Kerr modes with pair creation on an infinite chain with bonds up to third neighbours

The a are boson annihilation operators, with no limit on the numbers n = a†a. H is the sum of h over all shifts of the site numbers. Enclose the ground-state energy per site, e₀, for
  (a) h = −2a₁†a₁ + a₁†²a₁² − (2a₁a₂ + 3a₁a₃ + a₁a₄ + h.c.)
  (b) h = −8a₁†a₁ + a₁†²a₁² − (6a₁a₂ + 4a₁a₃ + a₁a₄ + h.c.)
  (c) h = −2a₁†a₁ + 2a₁†²a₁² − (6a₁a₂ + 6a₁a₃ + a₁a₄ + 6a₁² + h.c.)
  (d) h = 6a₁†a₁ + 2a₁†²a₁² − (6a₁a₂ + 3a₁a₃ + a₁a₄ + 12a₁² + h.c.)

(a) With |A|² = A†A, put each term that changes the n's into a square:
  2|a₁ − a₂†|² = 2 + 2a₁†a₁ + 2a₂†a₂ − (2a₁a₂ + h.c.)
  3|a₁ − a₃†|² = 3 + 3a₁†a₁ + 3a₃†a₃ − (3a₁a₃ + h.c.)
  |a₁ − a₄†|² = 1 + a₁†a₁ + a₄†a₄ − (a₁a₄ + h.c.)
Since a†²a² = n(n − 1), what is left, up to shifts, is −6 and a function of each whole number n:
  n₁(n₁ − 1) − 14n₁ ≥ −56, at n₁ = 7
The squares are nonnegative, so adding all this gives e₀ ≥ −62.

For an upper bound, take coherent states with α = (2.5) in every cell, which replace each a and a† by its α. Then ⟨h⟩ = −2·6.25 + 39.0625 − 4·6.25 − 6·6.25 − 2·6.25 = −48.4375.

Hence −62 ≤ e₀ ≤ −48.4375, a gap of 28% of the trial energy's depth below the vacuum (at 0).

(b) Take
  6|a₁ − a₂†|² = 6 + 6a₁†a₁ + 6a₂†a₂ − (6a₁a₂ + h.c.)
  4|a₁ − a₃†|² = 4 + 4a₁†a₁ + 4a₃†a₃ − (4a₁a₃ + h.c.)
  |a₁ − a₄†|² = 1 + a₁†a₁ + a₄†a₄ − (a₁a₄ + h.c.)
What is left, up to shifts, is −11 and
  n₁(n₁ − 1) − 30n₁ ≥ −240, at n₁ = 15
So e₀ ≥ −251.

For an upper bound, take coherent states with α = (4) in every cell. Then ⟨h⟩ = −8·16 + 256 − 12·16 − 8·16 − 2·16 = −224.

Hence −251 ≤ e₀ ≤ −224, a gap of 12% of the trial energy's depth below the vacuum (at 0).

(c) Take
  6|a₁ − a₂†|² = 6 + 6a₁†a₁ + 6a₂†a₂ − (6a₁a₂ + h.c.)
  6|a₁ − a₃†|² = 6 + 6a₁†a₁ + 6a₃†a₃ − (6a₁a₃ + h.c.)
  |a₁ − a₄†|² = 1 + a₁†a₁ + a₄†a₄ − (a₁a₄ + h.c.)
  (3/5)|−10 + a₁²|² = 60 + (3/5)a₁†²a₁² − (6a₁² + h.c.)
What is left, up to shifts, is −73 and
  (7/5)n₁(n₁ − 1) − 28n₁ ≥ −154, at n₁ = 10
So e₀ ≥ −227.

For an upper bound, take coherent states with α = (3) in every cell. Then ⟨h⟩ = −2·9 + 2·81 − 12·9 − 12·9 − 2·9 − 12·9 = −198.

Hence −227 ≤ e₀ ≤ −198, a gap of 15% of the trial energy's depth below the vacuum (at 0).

(d) Take
  6|a₁ − a₂†|² = 6 + 6a₁†a₁ + 6a₂†a₂ − (6a₁a₂ + h.c.)
  3|a₁ − a₃†|² = 3 + 3a₁†a₁ + 3a₃†a₃ − (3a₁a₃ + h.c.)
  |a₁ − a₄†|² = 1 + a₁†a₁ + a₄†a₄ − (a₁a₄ + h.c.)
  (6/5)|−10 + a₁²|² = 120 + (6/5)a₁†²a₁² − (12a₁² + h.c.)
What is left, up to shifts, is −130 and
  (4/5)n₁(n₁ − 1) − 14n₁ ≥ −342/5, at n₁ = 9
So e₀ ≥ −992/5 = −198.4.

For an upper bound, take coherent states with α = (3) in every cell. Then ⟨h⟩ = 6·9 + 2·81 − 12·9 − 6·9 − 2·9 − 24·9 = −180.

Hence −198.4 ≤ e₀ ≤ −180, a gap of 10% of the trial energy's depth below the vacuum (at 0).